Temple and Lehmann bounds for a sum of inverse powers in the p wave

In the continuum in three dimensions, H = −∇² + V(r) (ħ = 1, mass ½), with V(r) = −4/√r + 2/r. Bound the lowest level E with ℓ = 1, using N-term polynomials in r times r² e^(−0.5r) or in r² times r² e^(−0.05r²) as reduced radial functions. Errors are relative to the binding energy.

Bounds are rounded outwards (lower ones down, upper ones up), and Temple's parameter ρ is rounded down. Errors and the gap come from the printed numbers.

Temple's bound, E ≥ ⟨H⟩ − σ²/(ρ − ⟨H⟩) with σ² = ⟨H²⟩ − ⟨H⟩², follows from (H − E)(H − ρ) ≥ 0. It needs a ρ above ⟨H⟩ and no higher than the rest of this sector's spectrum. Interval arithmetic shows V + 2/r² ≥ −0.8807 + 0.02147376/sinh²(0.14r) − 0.78791216 sech²(0.14r). That Pöschl–Teller potential, a constant plus α²s(s − 1)/sinh²(αr) − α²b(b + 1) sech²(αr) with α = 0.14, s = 1.66 and b = 5.86, adds −α²(b − s − 2n)² to that constant for n nodes. It therefore has its second level at −0.8807 − (0.14·2.2)² ≈ −0.9756, so take ρ = −0.98. For reference, node counting gives −1.19866799 < E < −1.19866797. The tables give the N-term Ritz upper bound, that state's variance and Temple bound, and Lehmann's lower bound. Brackets give errors from the middle of the node count's interval.

For u = r² e^(−0.5r), Hu/u = 4/r − 4/√r − 0.25. ⟨1/r⟩ = 1/4 = 0.25 and ⟨1/√r⟩ = 35√π/128 ≈ 0.484655, so ⟨H⟩ ≈ −1.18862. The square is 16/r² − 32/r^(3/2) + 14/r + 2/√r + 0.0625, so ⟨H²⟩ ≈ 1.33333 − 4.43113 + 3.50000 + 0.96931 + 0.06250 ≈ 1.43401 and σ² ≈ 0.02119. Temple subtracts 0.02119/0.2086 ≈ 0.1016.
With u normalized and ru added, the matrices of 1, H and H² are S ≈ [[1, 5], [5, 30]], H ≈ [[−1.18862, −5.9738], [−5.9738, −34.4809]] and G ≈ [[1.43401, 7.10904], [7.10904, 39.9698]]. From the unrounded entries, Ritz's equation is λ² + 2.080312λ + 1.059694 ≈ 0. Lehmann's bound, the best Temple bound in the span, is the root below ρ of det(G − ρH − λ(H − ρS)), here λ² + 0.4092325λ − 0.9530885 ≈ 0.
N | Ritz | its σ² | its Temple bound | Lehmann
1 | −1.1886 (0.84%) | 0.0212 | −1.291 (7.7%) | −1.291 (7.7%)
2 | −1.1892 (0.79%) | 0.0161 | −1.267 (5.7%) | −1.2021 (0.29%)
3 | −1.19718 (0.12%) | 0.00199 | −1.2064 (0.65%) | −1.2000 (0.11%)
4 | −1.1986228 (0.0038%) | 0.0000322 | −1.19878 (0.0093%) | −1.198763 (0.0079%)
6 | −1.1986611 (0.00057%) | 0.0000210 | −1.198758 (0.0075%) | −1.198698 (0.0025%)
8 | −1.198667895 (7.1×10⁻⁶%) | 2.30×10⁻⁶ | −1.198679 (0.00092%) | −1.1986749 (0.00058%)
At N = 8 (80 ms), the Ritz state's innermost 1% of probability carries 97% of σ², and its outermost 1% carries 1%. The node count's ρ = −0.962 would take Lehmann's bound to −1.1986742 (0.00052%).

For u = r² e^(−0.05r²), Hu/u = 2/r − 4/√r + 0.5 − 0.01r². ⟨1/r⟩ = 2√10/(15√π) ≈ 0.237883215, ⟨1/√r⟩ ≈ 0.479286170 and ⟨r²⟩ = 25, so ⟨H⟩ ≈ −1.19137825. The square is 4/r² − 16/r^(3/2) + 18/r − 4/√r + 0.25 − 0.04r + 0.08r^(3/2) − 0.01r² + 0.0001r⁴, so ⟨H²⟩ ≈ 0.2666667 − 1.9671109 + 4.2818979 − 1.9171447 + 0.2500000 − 0.1903066 + 0.8627151 − 0.2500000 + 0.0875000 ≈ 1.4242175 and σ² ≈ 0.0048354. Temple subtracts 0.0048354/0.21138 ≈ 0.02288.
Adding r²u gives S ≈ [[1, 25], [25, 875]], H ≈ [[−1.19138, −29.8704], [−29.8704, −972.702]] and G ≈ [[1.42422, 35.8099], [35.8099, 1104.62]]. From the unrounded entries, Ritz's equation is λ² + 2.086547λ + 1.066455 ≈ 0. Lehmann's is λ² + 1.925579λ + 0.8637853 ≈ 0.
N | Ritz | its σ² | its Temple bound | Lehmann
1 | −1.1913 (0.61%) | 0.00484 | −1.215 (1.4%) | −1.215 (1.4%)
2 | −1.1914 (0.61%) | 0.00487 | −1.215 (1.4%) | −1.215 (1.4%)
3 | −1.19797 (0.058%) | 0.00108 | −1.2030 (0.36%) | −1.2024 (0.31%)
4 | −1.19802 (0.054%) | 0.000958 | −1.2025 (0.32%) | −1.2020 (0.28%)
6 | −1.198571 (0.0081%) | 0.000271 | −1.1999 (0.10%) | −1.1998 (0.094%)
8 | −1.198647 (0.0018%) | 0.000115 | −1.19918 (0.043%) | −1.19915 (0.040%)
At N = 8 (0.1 s), the Ritz state's innermost 1% of probability carries 57% of σ², and its outermost 1% carries 5%.

With ρ = −0.98, the tables give at best −1.1986749 ≤ E ≤ −1.198667895, a gap of 0.00058%.